A donor in a parabolic wire

The confinement has ω_x = 2 and ω_y = 2. In effective atomic units and without spin, H = ½p² + 2x² + 2y² − 1/r. Enclose E, the lowest level with L_z = m = 2 and even parity under z → −z, in the 3D continuum.

Bounds, including intermediate ones, are rounded outwards (lower ones down, upper ones up), and each ε up to which W ≥ 0 is proved is rounded down. Gaps and percentages come from the printed numbers.

Expanded, H = H₀ − 1/r with H₀ = ½p² + 2ρ², where ρ² = x² + y². Its transverse frequency is 2. Its spectrum in the sector starts at E₀ = 3·2 = 6.

Dropping the harmonic terms leaves the Coulomb level n = 3, so E ≥ −1/18. The tangent 2ρ² ≥ 3.9191 − 1.92/ρ² turns |m| = 2 into 0.4 and n into 1.4, so E ≥ 3.6639. Giving 0.065p² to the attraction puts its level n = 3 at −(1/18)/0.13. Then H₀ − 0.065p² starts at 6·√0.87 ≥ 5.5964. Together, E ≥ 5.1690. From above, the trial function r² e^(−λr) with nℓ = 3d has ⟨H⟩ = 0.5λ² − (1/3)λ + 24/λ², and λ = 2.7 gives E ≤ 6.0372.

To prove E ≥ ε, show that H − ε has no negative eigenvalue. For a share t of the kinetic energy, write H − ε = [t(p² + λ²)/2 − 1/r] + W. The bracket is diagonal in the Sturmians, which are Coulomb functions with the common exponent λ and ⟨1/r⟩ = 1. Its entries are tλn − 1, with n = radial nodes + ℓ + 1, so only the first few are negative. If W ≥ 0, then W ≥ WP(PWP)⁻¹PW for any projector P (Aronszajn), and with P on a few Sturmians that leaves a finite matrix. For one function φ, with w = ⟨s, Wφ⟩ on each Sturmian s, the determinant changes sign, so that one negative eigenvalue is lifted, if ⟨φ, Wφ⟩ + Σw²/(tλn − 1) < 0. Sturmians left out of a table have w = 0.

Take t = 0.101, λ = 3 and ε = 5.23. Then H₀ − 0.0505p² starts at 6·√0.899 ≥ 5.6889. That is at least ε + tλ²/2 = 5.6845, so W ≥ 0. For the single Sturmian φ with nℓ = 3d,
  Wφ = [8.091/r − 9.73 + 2ρ²]φ.
The table has each operator's element between s and φ at λ = 1. By scaling, w is their sum with the weights −9.73/3 ≈ −3.2433 and 2/3³ ≈ 0.074074, plus 8.091 for s = φ.
s (nℓ) | overlap | ρ² | w | tλn − 1 | w²/(tλn − 1)
3d | 3 | 36 | 1.028 | −0.091 | −11.61
4d | −√6/2 | −18√6 | 0.7062 | 0.212 | 2.352
5d | 0 | 36√21/7 | 1.746 | 0.515 | 5.919
5g | 0 | −30√7/7 | −0.8399 | 0.515 | 1.370
6d | 0 | −9√14/7 | −0.3563 | 0.818 | 0.1552
6g | 0 | 3√70/7 | 0.2656 | 0.818 | 0.08624
The last column and ⟨φ, Wφ⟩ = 1.028 add up to −0.70 < 0. That lifts the bracket's only negative entry, so E ≥ 5.23.

Now P takes all Sturmians with n ≤ N. The upper bound is Rayleigh–Ritz's in the same shells, with its own λ, and both are checked in interval arithmetic.
N | functions | λ | t | lower | upper | gap/binding | seconds, given λ
3 | 1 | 3 | 0.101 | 5.23 | 6.04 | 1.3 | 0.02
4 | 2 | 4 | 0.067 | 5.25 | 5.77 | 0.83 | 0.02
5 | 4 | 3 | 0.095 | 5.280 | 5.52 | 0.38 | 0.01
7 | 9 | 4 | 0.062 | 5.315 | 5.425 | 0.18 | 0.02
9 | 16 | 4 | 0.0587 | 5.351 | 5.391 | 0.064 | 0.02
12 | 30 | 5 | 0.0407 | 5.3665 | 5.3782 | 0.019 | 0.02
16 | 56 | 4 | 0.0568 | 5.3718 | 5.37386 | 0.0033 | 0.03
22 | 110 | 4 | 0.0567 | 5.37286 | 5.373052 | 3.1e-4 | 0.08
30 | 210 | 5 | 0.04 | 5.3729833 | 5.3729928 | 1.5e-5 | 0.1
42 | 420 | 5 | 0.04 | 5.37299068 | 5.37299079 | 1.8e-7 | 0.6
The binding energy obeys 0.62700921 ≤ E₀ − E ≤ 0.62700932, and relative gaps use its lower end. The earlier lower bounds fall short of the best upper one by 866% (free atom), 273% (tangent), 33% (shared kinetic energy) and 23% (one-function projection). For a host like InP (mass 0.08, permittivity 12.5) the energy unit is 13.9 meV, so this level lies about 8.72 meV below E₀.

Keeping only the lowest angular momenta, at N = 30 and the same λ, with t searched afresh:
max ℓ | its weight in ψ at N = 42 (uncertified) | lower | upper
2 | 0.7868 | 5.26 | 5.65
4 | 0.1550 | 5.323 | 5.456
6 | 0.0411 | 5.351 | 5.404
8 | 0.0118 | 5.362 | 5.385
10 | 0.0036 | 5.3681 | 5.3779

At N = 30 and λ = 5, a small t leaves more Sturmians with tλn < 1, and a large t makes W ≥ 0 fail sooner:
t | 1/(tλ) | W ≥ 0 is proved up to ε = | lower
0.004 | 50.0 | 5.9379 | none found
0.01 | 20.0 | 5.8449 | 5.37276
0.02 | 10.0 | 5.6896 | 5.372949
0.04 | 5.00 | 5.3787 | 5.3729833
0.08 | 2.50 | 4.7549 | 4.754

The best Ritz function's moments (uncertified), with the first trial's in brackets, are ⟨1/r⟩ ≈ 0.741 (0.900), ⟨ρ²⟩ ≈ 1.44 (1.65) and ⟨z²⟩ ≈ 1.27 (0.274).

Other levels, bounded the same way:
sector | level | lower | upper | level − E ≥ | ≤
m = 0, even in z | 1 | 0.71920 | 0.71921 | −4.65380 | −4.65378
m = 0, odd in z | 1 | 1.66429 | 1.66431 | −3.70871 | −3.70868
m = 1, even in z | 1 | 3.21215 | 3.21219 | −2.16085 | −2.16080

Varying a factor on the confining frequencies:
factor | E₀ | binding at least | at most
0.3 | 1.8 | 0.38095 | 0.38096
0.7 | 4.2 | 0.54153 | 0.54154
1 | 6 | 0.62700 | 0.62701
1.4 | 8.4 | 0.71917 | 0.71918